Slowest relaxation of a stirred mixture of 5 species

N particles react by
A + B ⇌ A + C, k = 2 forward, 1 back
A + E ⇌ B + D, k = 3 forward, 2 back
A + E ⇌ C + D, k = 3 forward, 1 back
2B ⇌ B + C, k = 2 forward, 1 back
B + C ⇌ 2C, k = 2 forward, 1 back
B + D ⇌ C + D, k = 2 forward, 1 back
B + E ⇌ C + E, k = 2 forward, 1 back
at rates k·nn′/N, or k·n(n − 1)/N for like reactants. Bound the master equation's least nonzero decay rate Δ, over all compositions, as N → ∞.

All bounds are rounded outwards (lower ones down, upper ones up). The percentage width comes from the printed bounds.

Write dp/dt = −Hp/N. Detailed balance holds at A:B:C:D:E = 1:1:2:3:2, so H is similar to a sum of positive terms hᵢⱼ, one for each pair of particles. It conserves n(B) + n(C) − n(D) and n(B) + n(C) + n(E). Two particles: H = [[2,−1], [−2,1]] on AB,AC; H = [[6,−2,−1], [−3,4,−1], [−3,−2,2]] on AE,BD,CD; H = [[4,−1,0], [−4,3,−2], [0,−2,2]] on BB,BC,CC; H = [[2,−1], [−2,1]] on BE,CE; and H = 0 on any other pair. So a pair term has norm at most 7.733.

Upper bounds. The fractions obey a′ = −6ae + 2bd + cd, b′ = −2ab + ac + 3ae − 2b² − bc − 4bd − 2be + c² + cd + ce, c′ = 2ab − ac + 3ae + 2b² + bc + 2bd + 2be − c² − 2cd − ce, d′ = 6ae − 2bd − cd, e′ = −6ae + 2bd + cd. Near an equilibrium, linear observables are eigenfunctions up to an error of order 1/√N, so each nonzero eigenvalue x of the linearized dynamics is at least Δ. Among the species present, its matrix is minus the Jacobian. For absent species it is instead minus the rate matrix of one such particle in that background, which counts as lost when a reaction leaves two of them. A search for equilibria with low x gave these examples. By composition A:B:C:D:E,
0:0:0:1:0 has [[0,0,0,0,0], [0,4,−1,0,0], [0,−2,2,0,0], [0,0,0,0,0], [0,0,0,0,0]], x³(x² − 6x + 6) = 0, so Δ ≤ 3 − √3 ≤ 1.26795.
1:0:0:18:0 has [[0,0,0,0,0], [0,74,−19,0,−3], [0,−38,37,0,−3], [0,0,0,0,0], [0,−36,−18,0,6]]/19, x³(361x² − 2223x + 2520) = 0, so Δ ≤ 1.499.
0:1:2:0:0 has [[0,0,0,0,0], [0,6,−3,0,0], [0,−6,3,0,0], [0,0,0,4,0], [0,0,0,0,0]]/3, x³(3x − 4)(x − 3) = 0, so Δ ≤ 4/3.
0:0:0:9:1 has [[6,−18,−9,0,0], [−3,38,−10,0,0], [−3,−20,19,0,0], [0,0,0,0,0], [0,0,0,0,0]]/10, x³(100x² − 630x + 783) = 0, so Δ ≤ (63 − 3√93)/20 ≤ 1.704.
1:6:12:0:0 has [[0,0,0,0,0], [0,38,−19,0,0], [0,−38,19,0,0], [0,0,0,24,−6], [0,0,0,−24,6]]/19, x³(19x − 30)(x − 3) = 0, so Δ ≤ 30/19.
36:1:2:648:12 has [[72,−1296,−648,−4,216], [−36,2694,−699,2,−108], [−36,−1398,1347,2,−108], [−72,1296,648,4,−216], [72,−1296,−648,−4,216]]/699, x³(162867x² − 1009589x + 1182588) = 0, so Δ ≤ 1.568.

Lower bounds. H² sums products of pair terms that coincide (≥ 0), share one particle (T) or are disjoint (R ≥ 0). If T + tR ≥ κH for n particles and some fixed t, averaging over the n-subsets of N particles gives T + tR(n − 3)/(N − 3) ≥ κH(N − 2)/(n − 2). For large N the left side is at most H², so Δ ≥ κ/(n − 2). For n = 3, κ is the least generalized eigenvalue away from the zero mode. On the classes of connected states on which H acts, leaving out repeated spectra:
AAB,AAC: H = [[4,−2], [−4,2]], T = [[12,−6], [−12,6]], κ = 3
AAE,ABD,ACD: H = [[12,−2,−1], [−6,6,−2], [−6,−4,3]], T = [[72,−14,−5], [−42,26,−6], [−30,−12,11]], 5κ² − 48κ + 107 = 0, κ = (24 − √41)/5
ABB,ABC,ACC: H = [[8,−2,0], [−8,6,−4], [0,−4,4]], T = [[48,−18,6], [−72,42,−24], [24,−24,18]], (κ − 3)(2κ − 15) = 0, κ = 3
ABE,ACE,BBD,BCD,CCD: H = [[10,−2,−4,−1,0], [−4,8,0,−2,−2], [−3,0,12,−2,0], [−3,−3,−8,9,−4], [0,−3,0,−4,6]], T = [[66,−27,−44,−1,8], [−54,33,32,−4,−8], [−33,12,104,−29,6], [−3,−6,−116,72,−38], [24,−12,24,−38,32]], 165κ⁴ − 3803κ³ + 28605κ² − 77405κ + 58848 = 0, κ = 1.239
ADE,BDD,CDD: H = [[6,−4,−2], [−3,8,−2], [−3,−4,4]], T = [[9,−12,0], [−9,36,−12], [0,−24,12]], κ² − 6κ + 6 = 0, κ = 3 − √3
BBB,BBC,BCC,CCC: H = [[12,−2,0,0], [−12,10,−4,0], [0,−8,8,−6], [0,0,−4,6]], T = [[108,−30,6,0], [−180,102,−48,18], [72,−96,78,−54], [0,24,−36,36]], (κ − 3)(2κ − 15)(κ − 12) = 0, κ = 3
So Δ ≥ 1.23.
For n = 4, t = 1, κ is the least generalized eigenvalue away from the zero mode. On the worst classes of connected states on which H acts, leaving out repeated spectra:
AAAB,AAAC: H = [[6,−3], [−6,3]], T + R = [[36,−18], [−36,18]], κ = 6
AABB,AABC,AACC: H = [[12,−3,0], [−12,9,−6], [0,−6,6]], T + R = [[136,−50,16], [−200,118,−68], [64,−68,52]], (κ − 6)(κ − 14) = 0, κ = 6
AAEE,ABDE,ACDE,BBDD,BCDD,CCDD: H = [[24,−2,−1,0,0,0], [−12,14,−3,−8,−2,0], [−12,−6,10,0,−4,−4], [0,−3,0,20,−3,0], [0,−3,−3,−12,15,−6], [0,0,−3,0,−6,10]], T + R = [[432,−52,−22,16,8,4], [−312,187,−45,−176,−10,24], [−264,−90,94,96,−28,−32], [36,−66,18,344,−86,16], [72,−15,−21,−344,232,−116], [36,36,−24,64,−116,104]], κ = 3.277
ABBB,ABBC,ABCC,ACCC: H = [[18,−3,0,0], [−18,15,−6,0], [0,−12,12,−9], [0,0,−6,9]], T + R = [[300,−82,16,0], [−492,282,−132,48], [192,−264,216,−150], [0,64,−100,102]], (κ − 6)(κ − 14)(κ − 22) = 0, κ = 6
ABBE,ABCE,ACCE,BBBD,BBCD,BCCD,CCCD: H = [[18,−3,0,−6,−1,0,0], [−12,15,−6,0,−4,−2,0], [0,−6,12,0,0,−2,−3], [−3,0,0,24,−3,0,0], [−3,−3,0,−18,20,−6,0], [0,−3,−3,0,−12,16,−9], [0,0,−3,0,0,−6,12]], T + R = [[292,−83,16,−180,−2,12,0], [−332,235,−134,144,−68,−14,36], [64,−134,130,0,48,−8,−36], [−90,18,0,516,−112,16,0], [−6,−51,36,−672,430,−180,48], [72,−21,−12,192,−360,310,−204], [0,36,−36,0,64,−136,156]], κ = 2.526
ADDE,BDDD,CDDD: H = [[6,−6,−3], [−3,12,−3], [−3,−6,6]], T + R = [[18,−36,0], [−18,108,−36], [0,−72,36]], κ² − 12κ + 24 = 0, κ = 6 − 2√3
So Δ ≥ 1.26.

Lower bounds on Δ as n grows. Knabe's version uses only the n-particle gap ε and the pair term's norm, and the other columns are κ/(n − 2):
n | largest matrix | gap ε of H ≥ | Knabe (ε − 7.733)/(n − 2) | t = 0 | t = 1 | t = 100 | seconds
3 | 5 | 6 | none | 1.239 | 1.239 | 1.239 | 0.08
4 | 7 | 9 | 0.6335 | 1.255 | 1.2631 | 1.26794 | 0.1
5 | 9 | 10.41 | 0.892 | 1.2656 | 1.26794 | 1.26794 | 0.2
7 | 15 | 13.06 | 1.0654 | 1.26794 | 1.26794 | 1.26794 | 0.4
10 | 26 | 16.92 | 1.14 | 1.26794 | 1.26794 | 1.26794 | 0.8
15 | 51 | 23.29 | 1.19 | 1.26794 | 1.26794 | 1.26794 | 2

So 1.26794 ≤ Δ ≤ 1.26795, a width of under 0.001% of the upper bound. A worst state (uncertified) at n = 15, t = 100 has mean composition 2:1:4:91:2%, against 0:0:0:100:0% for the best equilibrium above.